Building Bazley's bound for ¹Ag, ³B₃u and ¹B₃u in He₃H₂⁶⁺ (centred square, R = 2.5 bohr)

Two electrons move in the continuum around fixed nuclei: He(2), H(1), He(3) and H(2) go round a square, at a distance R from He(1) at its centre, where R = 2.5. In atomic units Ĥ = h₁ + h₂ + 1/r₁₂, with h = −∇²/2 − 2/r_He(1) − 2/r_He(2) − 1/r_H(1) − 2/r_He(3) − 1/r_H(2). Energies omit the nuclear repulsion, 2·2/2.5 + 2·4/2.5 + 4·2/3.5355 + 1/5 + 4/5 ≈ 8.063. The point group is D2h, with He(1) at (0, 0, 0), He(2) at (2.50, 0, 0) and H(1) at (0, 2.50, 0) and the others placed by symmetry. In each of the sectors ¹Ag (totally symmetric), ³B₃u (transforming like x) and ¹B₃u, the levels are E₀ ≤ E₁ ≤ …, with each multiplet counted once. Which configurations carry the lower bound on E₀?

Bounds are rounded outwards (lower ones down, upper ones up). Gaps and percentages come from the printed numbers.

The states of h below −1.36 are counted by the eigenvalues above 1 of its Birman–Schwinger kernel. Expanding that in 1925 Sturmians, with a bound on the rest, shows that eigenvalue number 28 is at most 0.986, so there are only 27: 7×ag + 5×b₃u + 4×b₂u + 4×b₁u + 3×b₁g + 2×b₂g + b₃g + au. Gaussian orbitals |i⟩ approximate those, and b₂g + b₂u + 2×ag + b₁g more allow for correlation. Bounds on their residuals prove h ≥ Σ eᵢ|i⟩⟨i| − 1.36(1 − P), where P projects on all 32. These are the main ones used below, with their radius about the centre of charge, their mean inverse distance from each kind of centre (which shows where they sit) and their e:

orbital | √⟨r²⟩ | ⟨1/r_He(1)⟩ | ⟨1/r_He(2)⟩ | ⟨1/r_H(1)⟩ | e
1ag | 0.938 | 1.95 | 0.42 | 0.40 | −4.421
1b₃u | 2.50 | 0.43 | 1.07 | 0.29 | −3.814
2ag | 2.51 | 0.51 | 1.09 | 0.29 | −3.760
1b₂u | 2.09 | 0.60 | 0.34 | 0.56 | −2.857
3ag | 2.4 | 0.61 | 0.33 | 0.63 | −2.631
1b₁u | 1.9 | 0.66 | 0.37 | 0.35 | −2.584
2b₃u | 2.0 | 0.69 | 0.56 | 0.35 | −2.545
1b₁g | 2.6 | 0.44 | 0.41 | 0.35 | −2.237
1b₂g | 2.7 | 0.43 | 0.42 | 0.30 | −2.149
4ag | 2.5 | 0.60 | 0.39 | 0.43 | −2.106
3b₃u | 3.5 | 0.35 | 0.38 | 0.29 | −1.877
7ag | 3.8 | 0.39 | 0.28 | 0.34 | −1.542
5b₃u | 3.9 | 0.36 | 0.34 | 0.25 | −1.455

Without repulsion a configuration has its bare energy, the sum of its e. A state with an electron outside P is only known to lie above −4.421 − 1.36 = −5.781, a ceiling on every bound from these orbitals. Bazley's projection restores part of the repulsion: by Cauchy–Schwarz, 1/r₁₂ is at least the operator that is (Q r₁₂ Q)⁻¹ on a set Q of configurations and 0 elsewhere, so that replacement lowers every level. A bound is set either by an eigenvalue of the matrix inside Q or by something left outside. Q starts from the lowest configuration. Each later step adds the lowest one outside if that holds the bound down, and otherwise the one that gains most at that step. The first few give a certificate: with their bare energies D on a diagonal and a rounded matrix M ≥ Q r₁₂ Q, completing squares in D + M⁻¹ − x leaves as many negative ones as there are eigenvalues below x. That is done with the exact M⁻¹ and shown rounded, without terms under 0.0005, and rounding M and x can leave it a little below the table's row for the same configurations. The conclusions use each table's last row, and not these short certificates.

¹Ag has 9·10/2 (ag⊗ag) + 5·6/2 (b₃u⊗b₃u) + 5·6/2 (b₂u⊗b₂u) + 4·5/2 (b₁u⊗b₁u) + 4·5/2 (b₁g⊗b₁g) + 3·4/2 (b₂g⊗b₂g) + 1·2/2 (b₃g⊗b₃g) + 1·2/2 (au⊗au) = 103 configurations. From above, 128 correlated Gaussians give −7.9250, which leaves 0.9170 to recover from bare (1ag)².

added to Q | its bare energy | bound set by | E₀ ≥ | recovered
(1ag)² | −4.421 − 4.421 = −8.842 | 1ag 2ag | −8.181 | 72.1%
1ag 2ag | −4.421 − 3.760 = −8.181 | Q's matrix | −8.016 | 90.1%
1ag 3ag | −4.421 − 2.631 = −7.052 | Q's matrix | −8.007 | 91.1%
1ag 4ag | −4.421 − 2.106 = −6.527 | Q's matrix | −8.003 | 91.5%
(1b₃u)² | −3.814 − 3.814 = −7.628 | Q's matrix | −8.000 | 91.8%
1ag 7ag | −4.421 − 1.542 = −5.963 | Q's matrix | −7.997 | 92.1%
1b₃u 2b₃u | −3.814 − 2.545 = −6.359 | Q's matrix | −7.995 | 92.4%
all 103 |  | Q's matrix | −7.977 | 94.3%

For the first three, with x = −8.008:

rows of M | rows of M⁻¹, to four decimals | diagonal of D + M⁻¹ − x
1.169  −0.389  −0.268 | 0.9306  0.1496  0.1107 | 0.0966
−0.389  2.516  −0.129 | 0.1496  0.4226  0.0390 | 0.2496
−0.268  −0.129  2.427 | 0.1107  0.0390  0.4263 | 1.3823

The quadratic form is about 1.382(v₃ + 0.080v₁ + 0.028v₂)² + 0.248(v₂ + 0.589v₁)² + 0.0014v₁². Outside Q nothing is below (1b₃u)² at −7.628, so E₀ ≥ −8.008, against the table's −8.007.

³B₃u has 9·5 (ag⊗b₃u) + 5·4 (b₂u⊗b₁g) + 4·3 (b₁u⊗b₂g) + 1·1 (b₃g⊗au) = 78 configurations. From above, 128 correlated Gaussians give −7.8189, which leaves 0.4161 to recover from bare 1ag 1b₃u.

added to Q | its bare energy | bound set by | E₀ ≥ | recovered
1ag 1b₃u | −4.421 − 3.814 = −8.235 | Q's matrix | −7.858 | 90.6%
2ag 2b₃u | −3.760 − 2.545 = −6.305 | Q's matrix | −7.854 | 91.6%
1b₃u 2ag | −3.814 − 3.760 = −7.574 | Q's matrix | −7.849 | 92.8%
1ag 2b₃u | −4.421 − 2.545 = −6.966 | Q's matrix | −7.845 | 93.7%
1ag 3b₃u | −4.421 − 1.877 = −6.298 | Q's matrix | −7.843 | 94.2%
2ag 5b₃u | −3.760 − 1.455 = −5.215 | Q's matrix | −7.843 | 94.2%
2ag 3b₃u | −3.760 − 1.877 = −5.637 | Q's matrix | −7.842 | 94.4%
all 78 |  | Q's matrix | −7.840 | 94.9%

For the first three, with x = −7.85:

rows of M | rows of M⁻¹, to four decimals | diagonal of D + M⁻¹ − x
2.66  −0.34  −0.48 | 0.3911  0.0533  0.0464 | 0.0061
−0.34  3.02  −0.60 | 0.0533  0.3469  0.0494 | 1.8919
−0.48  −0.60  4.73 | 0.0464  0.0494  0.2224 | 0.4984

The quadratic form is about 1.892(v₂ + 0.028v₁ + 0.026v₃)² + 0.497(v₃ + 0.091v₁)² + 0.0005v₁². Outside Q nothing is below 1ag 2b₃u at −6.966, so E₀ ≥ −7.85, against the table's −7.849.

¹B₃u has 9·5 (ag⊗b₃u) + 5·4 (b₂u⊗b₁g) + 4·3 (b₁u⊗b₂g) + 1·1 (b₃g⊗au) = 78 configurations. From above, 128 correlated Gaussians give −7.7823, which leaves 0.4527 to recover from bare 1ag 1b₃u.

added to Q | its bare energy | bound set by | E₀ ≥ | recovered
1ag 1b₃u | −4.421 − 3.814 = −8.235 | Q's matrix | −7.829 | 89.7%
1ag 2b₃u | −4.421 − 2.545 = −6.966 | Q's matrix | −7.818 | 92.1%
1ag 3b₃u | −4.421 − 1.877 = −6.298 | Q's matrix | −7.815 | 92.8%
1b₃u 2ag | −3.814 − 3.760 = −7.574 | Q's matrix | −7.812 | 93.4%
2ag 2b₃u | −3.760 − 2.545 = −6.305 | Q's matrix | −7.810 | 93.9%
1b₁u 1b₂g | −2.584 − 2.149 = −4.733 | Q's matrix | −7.810 | 93.9%
1b₂u 1b₁g | −2.857 − 2.237 = −5.094 | Q's matrix | −7.809 | 94.1%
all 78 |  | Q's matrix | −7.806 | 94.8%

For the first three, with x = −7.816:

rows of M | rows of M⁻¹, to four decimals | diagonal of D + M⁻¹ − x
2.460  −0.435  −0.258 | 0.4281  0.1006  0.0365 | 0.0091
−0.435  1.900  −0.136 | 0.1006  0.5515  0.0297 | 1.4015
−0.258  −0.136  3.404 | 0.0365  0.0297  0.2977 | 1.8157

The quadratic form is about 1.816(v₃ + 0.020v₁ + 0.016v₂)² + 1.401(v₂ + 0.071v₁)² + 0.0012v₁². Outside Q nothing is below 1b₃u 2ag at −7.574, so E₀ ≥ −7.816, against the table's −7.815.

Taking out of the full Q every configuration with an orbital of one symmetry lowers the bounds by:

orbitals | ¹Ag | ³B₃u | ¹B₃u
ag | 0.865 (to bare (1ag)²) | 0.395 (to bare 1ag 1b₃u) | 0.429 (to bare 1ag 1b₃u)
b₃u | 0.010 | 0.395 (to bare 1ag 1b₃u) | 0.429 (to bare 1ag 1b₃u)
b₂u | 0.005 | 0.001 | 0.001
b₁u | 0.003 | 0.001 | 0.001
b₁g | 0.001 | 0.001 | 0.001
b₂g | under 0.001 | 0.001 | 0.001
b₃g | under 0.001 | under 0.001 | under 0.001
au | under 0.001 | under 0.001 | under 0.001

The full bounds took 48 s. In the vector that attains each (uncertified), the slack comes from the projected repulsion and from replacing h by e. Those two parts reach from the unrounded bound up to that vector's own true energy, and so need not add up to the gap to the Gaussians' upper bound. That gap is also given relative to the ionization energy (the ion's ground energy, from a separate trial function, less this level's upper bound: −4.413 + 7.925 = 3.512 for ¹Ag, −4.413 + 7.818 = 3.405 for ³B₃u, −4.413 + 7.782 = 3.369 for ¹B₃u).

sector | leading weights | true − projected repulsion | ⟨h₁ + h₂⟩ − bare | gap
¹Ag | (1ag)² 0.669, 1ag 2ag 0.317, (1b₃u)² 0.0065 | 0.6918 − 0.6337 = 0.0581 | 0.0139 | 0.0520 (1.5%)
³B₃u | 1ag 1b₃u 0.988, 1b₃u 2ag 0.0090, 1ag 2b₃u 0.0017 | 0.3913 − 0.3845 = 0.0068 | 0.0151 | 0.0211 (0.62%)
¹B₃u | 1ag 1b₃u 0.983, 1b₃u 2ag 0.0097, 1ag 2b₃u 0.0053 | 0.4238 − 0.4141 = 0.0097 | 0.0156 | 0.0237 (0.70%)